Weighted clusters for the spin-1/2 Heisenberg model in a field on the line graph of the ruby lattice, J = (1, 1, 1, 1), h = 0.8

Spins 1/2 sit on the infinite line graph of the ruby lattice (a site on each of its bonds, with two sites joined if those bonds meet). Its 2D cell has twelve sites (A1 to A6, B1 to B6), and B5(−1,0) is B5 shifted by (−1,0) cells. Each cell's 36 bonds form four symmetry classes:
class 1, J₁ = 1: A1–B1, A1–B2, A2–B5(−1,0), A2–B6, A3–B1, A3–B2, A4–B3, A4–B4(0,1), A5–B3(0,−1), A5–B4, A6–B5, A6–B6(1,0) (making squares)
class 2, J₂ = 1: A1–B3, A1–B6, A2–B1, A2–B3(−1,0), A3–B4, A3–B5, A4–B2, A4–B6(0,1), A5–B1, A5–B5(0,−1), A6–B2, A6–B4(1,0) (making dodecagons)
class 3, J₃ = 1: A1–A2, A1–A4, A2–A5(−1,1), A3–A5, A3–A6, A4–A6(−1,1) (making hexagons)
class 4, J₄ = 1: B1–B4, B1–B6, B2–B3, B2–B5, B3–B5, B4–B6 (making triangles)
H = Σ J Sᵢ·Sⱼ − h Σ Sᶻᵢ counts each bond once, with h = 0.8 and ħ = 1. Bound the ground-state energy per site, e.

Bounds are rounded outwards (lower ones down, upper ones up), and a tiny safety margin can shift even round values. Gaps and percentages come from the printed numbers.

Let c₁, c₂, c₃, c₄ be the means of ⟨S·S⟩ over each class and m(A), m(B) those of ⟨Sᶻ⟩ over each letter's sites. Then e = c₁ + c₂ + 0.5 c₃ + 0.5 c₄ − 0.4 m(A) − 0.4 m(B). Let each bond take the field (2/15)|J| from an A site and (2/15)|J| from a B site. One bond splits by its total Sᶻ, with levels −0.75, 0.25, 7/60, 23/60. Term by term, e ≥ −3 × 0.75 = −2.2500.

Any state bounds e from above. These repeat a unit along the given cell vectors, perhaps with commuting or disjoint gates on top, so that interval arithmetic can evaluate them on the infinite lattice.
optimized unit | repeated by | e ≤
twelve unentangled spins | (1,0) (0,1) | −0.29 + 10⁻⁶
twelve spins with 36 commuting gates exp(−iθSᶻSᶻ), one a bond, in local axes | (1,0) (0,1) | −0.4557
one 12-site cluster | (1,0) (0,1) | −0.4741
one 13-site and one 11-site cluster joined by three 4-site and two 3-site gates | (1,0) (1,−2) | −0.4924

For Anderson's cluster bound, spread one cell's total couplings, 12 for c₁, 12 for c₂, 6 for c₃, 6 for c₄, −4.8 for m(A) and −4.8 for m(B), over the matching terms in a cluster, to make an operator W. Averaged over its symmetry copies, ⟨W⟩ = 12e in the ground state, so e ≥ λ/12 for its lowest eigenvalue λ. The weights can be tuned, and other terms added with weights that cancel over equivalent places, since neither changes that average. These are six of 50 clusters tried with tuned weights, each the best trade-off of bound and simplicity in its size range, except V, picked as a weaker contrast:
I, B1 with two of its six neighbours and two further sites: B1, B4, B6, A4(0,−1), A6(−1,0)
II, B1 with its six neighbours and one further site: B1, A1, A3, B2, B4, B6, A2, A5
III, a triangle with seven of its ten neighbours: A1, A2, B6, B1, B4, A6(−1,0), A4(0,−1), B5(−1,0), B3(−1,0), A5(−1,1)
IV, a class-1 square with its eight neighbours: A1, B1, A3, B2, B3, B4, B5, B6, A2, A4, A5, A6
V, a class-4 triangle with its six neighbours and three further sites: B1, B4, B6, A1, A2, A3, A5, A4(0,−1), A6(−1,0), B2, B3(0,−1), B5(−1,0)
VI, B1 with its six neighbours and seven further sites: B1, A1, A3, B2, B4, B6, A2, A5, A4(0,−1), A6(−1,0), B3, B5, A4, A6

The table has certified lower bounds on e, with the number of free weights in brackets. The gap is from a row's best bound to the best trial state's energy, relative to that energy's magnitude, 0.4924.
cluster | sites | bonds by class | equal weights | tuned weights | added pair terms | added three-site terms | gap | seconds
I | 5 | 2+2+1+3 | −0.9528 | −0.7501 (2) | −0.7501 (4) | −0.7501 (5) | 52% | 0.2
II | 8 | 6+4+2+3 | −0.8001 | −0.6325 (7) | −0.6310 (17) | −0.6288 (39) | 28% | 1
III | 10 | 7+6+3+4 | −0.7106 | −0.5877 (24) | −0.5857 (80) | not run | 19% | 5
IV | 12 | 8+8+4+6 | −0.6606 | −0.5770 (5) | −0.5764 (13) | −0.5742 (31) | 17% | 6
V | 12 | 12+6+3+3 | −0.7788 | −0.6177 (2) | −0.6172 (4) | −0.6168 (8) | 25% | 3
VI | 14 | 10+10+5+6 | −0.6217 | −0.5628 (19) | −0.5606 (73) | not run | 14% | 40
On VI, tuned weights close 46% of the gap from −0.6217 and added pair terms 1.7%. The 10 sites of III beat the 12 of V by 0.0311.

Number the sites of IV from 1 to 12. Each row's terms share its weight evenly.
for | terms | equal weight | mean in a ground state of that W | tuned weight
c₁ | 1–2, 1–4, 2–3, 3–4 | 6 | −0.068 | 8.54
c₁ | 5–10, 6–11, 7–12, 8–9 | 6 | −0.110 | 3.46
c₂ | 1–5, 1–8, 3–6, 3–7 | 6 | −0.420 | 6.42
c₂ | 2–9, 2–11, 4–10, 4–12 | 6 | −0.448 | 5.58
c₃ | 1–9, 1–10, 3–11, 3–12 | 6 | −0.021 | 6
c₄ | 2–6, 2–8, 4–5, 4–7 | 4 | 0.008 | 5.67
c₄ | 5–7, 6–8 | 2 | −0.380 | 0.33
m(A) | 1, 3 | −1.6 | −0.019 | −3.01
m(A) | 9, 10, 11, 12 | −3.2 | 0.300 | −1.79
m(B) | 2, 4 | −1.6 | −0.156 | −2.89
m(B) | 5, 6, 7, 8 | −3.2 | 0.037 | −1.91
Equal weights let c₄ be −0.380 on 5–7 but 0.008 on the equivalent 2–6. Tuning gives these two terms the weights 0.17 and 1.4, and both means become −0.114 in a mixture of the tuned W's lowest states. For total Sᶻ = −1, 0, 1, 2, 3, W's lowest levels are −6.7832, −6.9231, −6.9244, −6.9232, −6.2220, and no other sector goes below the least of them. With these rounded weights, interval Cholesky factorization proves W ≥ −6.9245, so e ≥ −0.5771. The table's −0.5770 comes from a separate certificate, with the weights tuned to seven decimals.

That optimum still tells apart operators that the lattice makes equivalent. Added terms equalize the set below, the best of up to four tried, using one of the eight further free weights.
added terms | mean beforehand | weight
SˣSˣ + SʸSʸ on 1–6, 1–7, 3–5, 3–8 | 0.066 | 0.245
SˣSˣ + SʸSʸ on 5–12, 6–9, 7–10, 8–11 | 0.032 | −0.245
The eleven earlier weights are now 8.559, 3.441, 6.403, 5.597, 6, 5.652, 0.348, −3.025, −1.775, −2.926, −1.874. With this rounding, W ≥ −6.9188, so e ≥ −0.5766, a gain of 0.0005. The table's −0.5764 comes from a separate certificate, with all 13 free weights tuned to seven decimals.

The best lower bound is the table's entry for VI with added pair terms, whose certificate isn't printed. So −0.5606 ≤ e ≤ −0.4924, which is 0.2024 to 0.2706 below the unentangled state's −0.29. Diagonalizing 12 sites with periods (1,0) (0,1) gives an uncertified −0.5372.
uncertified mean | optimum of cluster VI | best trial state | difference × coefficient in e
c₁ | −0.1775 | −0.2407 | −0.0632
c₂ | −0.2087 | −0.0918 | 0.1169
c₃ | −0.1517 | −0.0964 | 0.0277
c₄ | −0.1064 | −0.1225 | −0.0081
m(A) | 0.0615 | 0.0842 | −0.0091
m(B) | 0.0518 | 0.0421 | 0.0039
The last column adds up to 0.0681, which differs from cluster VI's gap of 0.0682 owing to rounding.

Retuning cluster IV, without added terms, at other values of h gives these bounds, beside some of its uncertified means:
h | e ≥ | m(A) | m(B)
0.2 | −0.5602 | 0.01 | 0.01
0.4 | −0.5627 | 0.02 | 0.02
0.6 | −0.5680 | 0.03 | 0.04
1 | −0.5904 | 0.08 | 0.07
1.2 | −0.6083 | 0.11 | 0.10
1.6 | −0.6578 | 0.13 | 0.16
Used as a trial state at another h, the original ground state has energy e + (−0.5 m(A) − 0.5 m(B))(h − 0.8), which can't be below that row's bound. Since e ≤ −0.4924, h = 1.6 gives 0.5 m(A) + 0.5 m(B) ≤ (−0.6578 + 0.4924)/(−0.8) ≤ 0.207 and h = 0.2 gives 0.5 m(A) + 0.5 m(B) ≥ (−0.5602 + 0.4924)/0.6 ≥ −0.113.